A moment bootstrap for the spinless model with two repulsions on the chain of face-sharing octahedra at n = 1/2

Spinless fermions move on an infinite one-dimensional lattice with sites A, B and C in each cell. Each cell's bonds, with the far end's cell offset in brackets, are of three types:
  α (in triangles): A–B, A–C, B–C, with t = 1, V = 1
  β (between triangles): A–B(1), A–C(1), B–A(1), B–C(1), C–A(1), C–B(1), with t = 0.5, V = 0.5
  γ (farther pairs): A–A(1), B–B(1), C–C(1), with t = 0, V = 0.5
Each site has eight bonds.

  H = Σ_bonds [−t T_ij + V q_i q_j],

with T_ij = c†_i c_j + h.c. and q_i = n_i − ½. There are n = 1/2 fermions per site, or 3/2 per cell, and e is the ground-state energy per site. Which families of operators raise the lower bound on e most?

Bounds on e are rounded outwards (lower ones down, upper ones up), and a tiny safety margin can shift even round values. Gaps and percentages come from the rounded bounds.

For any operators O_a, the matrix ⟨O_a† O_b⟩ is positive semidefinite. The expectation values (moments) of a ground state averaged over the symmetries of H obey this. So the least energy of all symmetric moments that do, and that have the given density, is a lower bound, which a sum of squares certifies. Sites are named by position, so B1 is site B of cell 1. The equation of motion
  [c(A1), H] = −0.5 [c(B0) + c(C0) + c(B2) + c(C2)] − [c(B1) + c(C1)] + 0.5 [q(A0) + q(B0) + q(C0) + q(A2) + q(B2) + q(C2)] c(A1) + [q(B1) + q(C1)] c(A1)
suggests which O to try.

Positive density matrices on single bonds, kept throughout, give e ≥ −2.6251. At that optimum the amplitudes g = ⟨c†_i c_j⟩ around a site have Σg² = 6 × 0.500² + 2 × 0.000² ≈ 1.500, above Pauli's limit ⟨n⟩(1 − ⟨n⟩) = 0.500 × 0.500 ≈ 0.250. Operators are taken from windows: those of radius 0 to 5, counted in bonds, around the site A0 hold 1, 9, 15, 21, 27 and 33 sites. Taking as O every c_i and c†_i in the largest window gives −1.2768. With windows of radius 0, 1, 2, 3 and 5 this bound is −2.6251, −1.2917, −1.2823, −1.2790 and −1.2768.

Upper bounds come from trial states. Uncorrelated sites, filled at random, have energy 0. A Hartree–Fock state in a quadrupled cell (densities that differ by up to 0.18 on equivalent sites) gives e ≤ −0.7304. Matrix-product states of bond dimension 16, 40 and 100 give e ≤ −0.7348, −0.7358 and −0.7360. A gap is the distance from a lower bound to −0.7360, relative to the energy 0.7360 gained over the uncorrelated sites.

Each round now tries every remaining family and keeps the best. One-site operators fill the window of radius 2, and the others that of radius 1, which has 27 bonds. Here a pair i, j is a bond; a triple i, j, k is any three connected sites; l is two bonds from i. Adjoints are included. The 6-site ρ is the density matrix of the sites A0 B0 C0 A1 B1 C1. Trials above a size limit were skipped. Each entry is the rise of the rounded lower bound, in percent of the distance 0.5408 from −1.2768 to the upper bound, and 0 stands for anything under 0.05.
family | new moments at first | round 1 | round 2
{n_i, c†_i c_j} | 58 | 95.6 | 0.1
c_i c_j | 29 | 92.4 | 0.2
q_i c_j | 130 | 97.1 | not tried
q_i q_j | 16 | 92.5 | 0
c†_i c_j c_k | 568 | 0 | not tried
q_i q_j c_k | 606 | 97.4 | kept
c_i c_l | 8 | 0 | 0
6-site ρ | 60 | 92.5 | 0.2
Most of what {n_i, c†_i c_j} offered in round 1 is also supplied by q_i q_j c_k. Most of what q_i q_j offered in round 1 is also supplied by q_i q_j c_k.

In the ladder each row adds to those above it. The last columns are some uncertified means at one optimum. Sums and limits use their unrounded values.
added | moments | largest matrix | seconds for this solve alone | lower bound | gap | T_ij on α | q_i q_j on α | T_ij on β | q_i q_j on β | q_i q_j on γ | Σg² | Pauli's limit
bonds only | 7 | 2 | <0.1 | −2.6251 | 257% | 1.000 | −0.250 | 1.000 | −0.250 | −0.250 | 1.500 | 0.250
c_i | 25 | 33 | <0.1 | −1.2768 | 73% | 0.500 | −0.250 | 0.152 | −0.250 | −0.250 | 0.194 | 0.250
q_i q_j c_k | 631 | 231 | 6 | −0.7499 | 1.9% | 0.493 | −0.076 | 0.152 | −0.017 | −0.024 | 0.187 | 0.250
6-site ρ | 658 | 231 | 6 | −0.7486 | 1.7% | 0.492 | −0.075 | 0.153 | −0.015 | −0.027 | 0.187 | 0.250

From the bound −0.7486 after round 2, leaving out q_i q_j c_k costs 0.0282; c_i costs 0.0134; 6-site ρ costs 0.0013.

The gap 0.0126 of the best bound splits among the terms of H by the difference of their uncertified means:
term | coefficient per site | mean in the bound | in the best trial state | part of the gap
T_ij on α bonds | −1 | 0.49234 | 0.50000 | −0.0077
q_i q_j on α bonds | 1 | −0.07456 | −0.07128 | 0.0033
T_ij on β bonds | −1 | 0.15271 | 0.14445 | 0.0083
q_i q_j on β bonds | 1 | −0.01540 | −0.00840 | 0.0070
q_i q_j on γ bonds | 0.5 | −0.02706 | −0.02391 | 0.0016
These approximate parts add up to 0.0125.

Result: −0.7486 ≤ e ≤ −0.7360, a gap of 1.7%.